A band-filling lower bound for the infinite-U Hubbard model on the strained honeycomb lattice at n = 7/8

Spin-½ electrons move on an infinite two-dimensional lattice with sites A and B in each cell, and the operators c are projected so that no site is doubly occupied. Each cell's bonds, with the far end's cell offset in brackets, are of two types:
  α (zigzag chains): B–A(1,0), B–A(0,1), with t = 1
  β (between chains): A–B, with t = 2
Each site has three bonds.

  H = −Σ_bonds t T_ij,

with T_ij = Σ_σ (c†_iσ c_jσ + h.c.) and n_i = n_i↑ + n_i↓. There are n = 7/8 electrons per site, or 7/4 per cell, and e is the ground-state energy per site. How well does Pauli's principle for the projected operators bound e?

Bounds are rounded outwards (lower ones down, upper ones up), and a tiny safety margin can shift even round values. Gaps and percentages come from the printed numbers.

All sites are equivalent, so a ground state averaged over lattice symmetries and spin rotations has ⟨n_iσ⟩ = 7/16. The projected operators obey {c_iσ, c†_jσ} = δ_ij (1 − n_i,−σ), so a level ε of the hopping matrix holds at most 9/16 of an electron of each spin. For any μ,
  e ≥ 0.875μ + 2 avg f(ε), with f = min(0, τ) and τ = (9/16)(ε − μ),
where avg is the mean over the levels.

At wave vector k the levels solve ε² − 6 − 4 cos k₁ − 4 cos k₂ − 2 cos(k₁ − k₂) = 0. Let w sum the products of t over the walks of j steps from A to each site. By j:
    1: 2 on B; 1 on B(−1,0), B(0,−1). Σw² = 6.
    2: 6 on A; 2 on A(−1,0), A(0,−1), A(0,1), A(1,0); 1 on A(−1,1), A(1,−1). Σw² = 54.
    3: 16 on B; 11 on B(−1,0), B(0,−1); 4 on B(−1,−1), B(−1,1), B(0,1), B(1,−1), B(1,0); 2 on B(−2,0), B(0,−2); 1 on B(−2,1), B(1,−2). Σw² = 588.
    4: 54 on A; 28 on A(−1,0), A(0,−1), A(0,1), A(1,0); 20 on A(−1,1), A(1,−1); 8 on A(−1,−1), A(1,1); 4 on A(−2,0), A(−2,1), A(−1,2), A(0,−2), A(0,2), A(1,−2), A(2,−1), A(2,0); 1 on A(−2,2), A(2,−2). Σw² = 7110.
    5: 164 on B; 130 on B(−1,0), B(0,−1); 72 on 3 sites; 68 on B(0,1), B(1,0); 40 on B(−2,0), B(0,−2); 29 on B(−2,1), B(1,−2); 16 on B(1,1); 12 on 4 sites; 8 on B(0,2), B(2,0); 6 on B(−2,2), B(2,−2); 4 on 4 sites; 1 on B(−3,2), B(2,−3). Σw² = 91476.
    6: 588 on A; 372 on 4 sites; 303 on A(−1,1), A(1,−1); 168 on A(−1,−1), A(1,1); 102 on 4 sites; 96 on 4 sites; 42 on A(−2,2), A(2,−2); 24 on 4 sites; 12 on 4 sites; 8 on 4 sites; 6 on 4 sites; 1 on A(−3,3), A(3,−3). Σw² = 1224636.
The moment M_j = avg ε^j is (−1)^j w at the start, and M_2j = Σw². So M_2 = 6, M_4 = 54, M_6 = 588 and M_8 = 7110, and odd ones vanish.

A site's |t| add up to 4, so x = ε/4 lies in [−1, 1], and any polynomial p(x) ≤ f there gives a bound. It suffices that p ≤ 0 and p ≤ τ, which exact root isolation confirms. The mean of x^j is M_j/4^j, shown rounded where it is long.
  μ = 4: τ = 0.5625ε − 2.25, p = 2.25x − 2.251, and 3.5 + 2(−2.251) gives e ≥ −1.0020.
  μ = 2.5: τ = 0.5625ε − 1.40625, p = −0.554x⁴ − 0.521x³ + 0.061x² + 2.336x − 1.422, and 2.1875 + 2(−1.422 + 0.061 × 0.375 − 0.554 × 27/128) gives e ≥ −0.8445.
  μ = 2.7: τ = 0.5625ε − 1.51875, p = −0.25x⁶ − 0.557x⁵ − 0.312x⁴ + 0.079x³ + 0.09x² + 2.25x − 1.526, and 2.3625 + 2(−1.526 + 0.09 × 0.375 − 0.312 × 27/128 − 0.25 × 0.143555) gives e ≥ −0.8255.
For the last, with each entry rounded from its exact value:
ε | τ | f | p
−4 | −3.769 | −3.769 | −3.770
−3 | −3.206 | −3.206 | −3.207
−2 | −2.644 | −2.644 | −2.644
−1 | −2.081 | −2.081 | −2.085
0 | −1.519 | −1.519 | −1.526
1 | −0.956 | −0.956 | −0.958
2 | −0.394 | −0.394 | −0.409
3 | 0.169 | 0 | −0.030
4 | 0.731 | 0 | −0.226

Upper bounds come from trial states. Uncorrelated sites, filled at random, have energy 0. A Fermi sea with one fixed spin direction on each site (a net spin of 0.44 per site) gives e ≤ −0.4346. Separate strips holding 11/12 of the bonds, in matrix-product states of bond dimension 50, give e ≤ −0.4169. A gap is the distance from a lower bound to −0.4346, relative to the energy 0.4346 gained over the uncorrelated sites.

Higher degrees use longer walks:
highest degree allowed | μ | lower bound | gap | seconds
2 | 4 | −1.0020 | 131% | 0.1
4 | 2.5 | −0.8445 | 94% | <0.1
6 | 2.7 | −0.8255 | 90% | 0.1
8 | 2.49 | −0.8046 | 85% | <0.1
12 | 2.45 | −0.7937 | 83% | 0.1
16 | 2.44 | −0.7894 | 82% | 0.2
24 | 2.37 | −0.7843 | 80% | 0.4

Without the projection, the degree-24 bound on the free band is −2.1845, a gap of 403%. The table's last row closes 80% of that.

Anderson's bound instead spreads one cell of H − μN over equivalent terms of an operator h on the sites B00 A01 B01 A10 B10 A11, numbered from 1, and takes its lowest level over all particle numbers. Sites are named by position, so B10 is site B of cell (1,0). The best weights, at μ = 4, round to
  h = −2(T_12 + T_14 + T_36 + T_56)/4 − 2(T_23 + T_45)/2 − 2(n_1 + n_6)/2 − 6(n_2 + n_3 + n_4 + n_5)/4.
With 0, 1, 2, … electrons the lowest levels are about 0.00, −2.78, −5.32, −6.78, −7.68, −8.000, −8.000. The proved minimum gives e ≥ [−8.0001 + 4 × 1.75]/2 ≥ −0.5001.
Below, n varies, and new upper bounds are from mean-field states.
n | no projection | degree 24 | cluster | upper bound
1/8 | −0.4686 | −0.4665 | −0.5001 | −0.4346
1/4 | −0.8736 | −0.8567 | −0.9202 | −0.7567
1/2 | −1.5224 | −1.3978 | −1.3661 | −1.1329
3/4 | −2.0102 | −1.3047 | −0.9202 | −0.7567
7/8 | −2.1845 | −0.7843 | −0.5001 | −0.4346
The cluster beats the degree-24 bound at n = 1/2, 3/4 and 7/8.

Result: −0.5001 ≤ e ≤ −0.4346, a gap of 15%. The lower bound comes from the cluster, as worked above.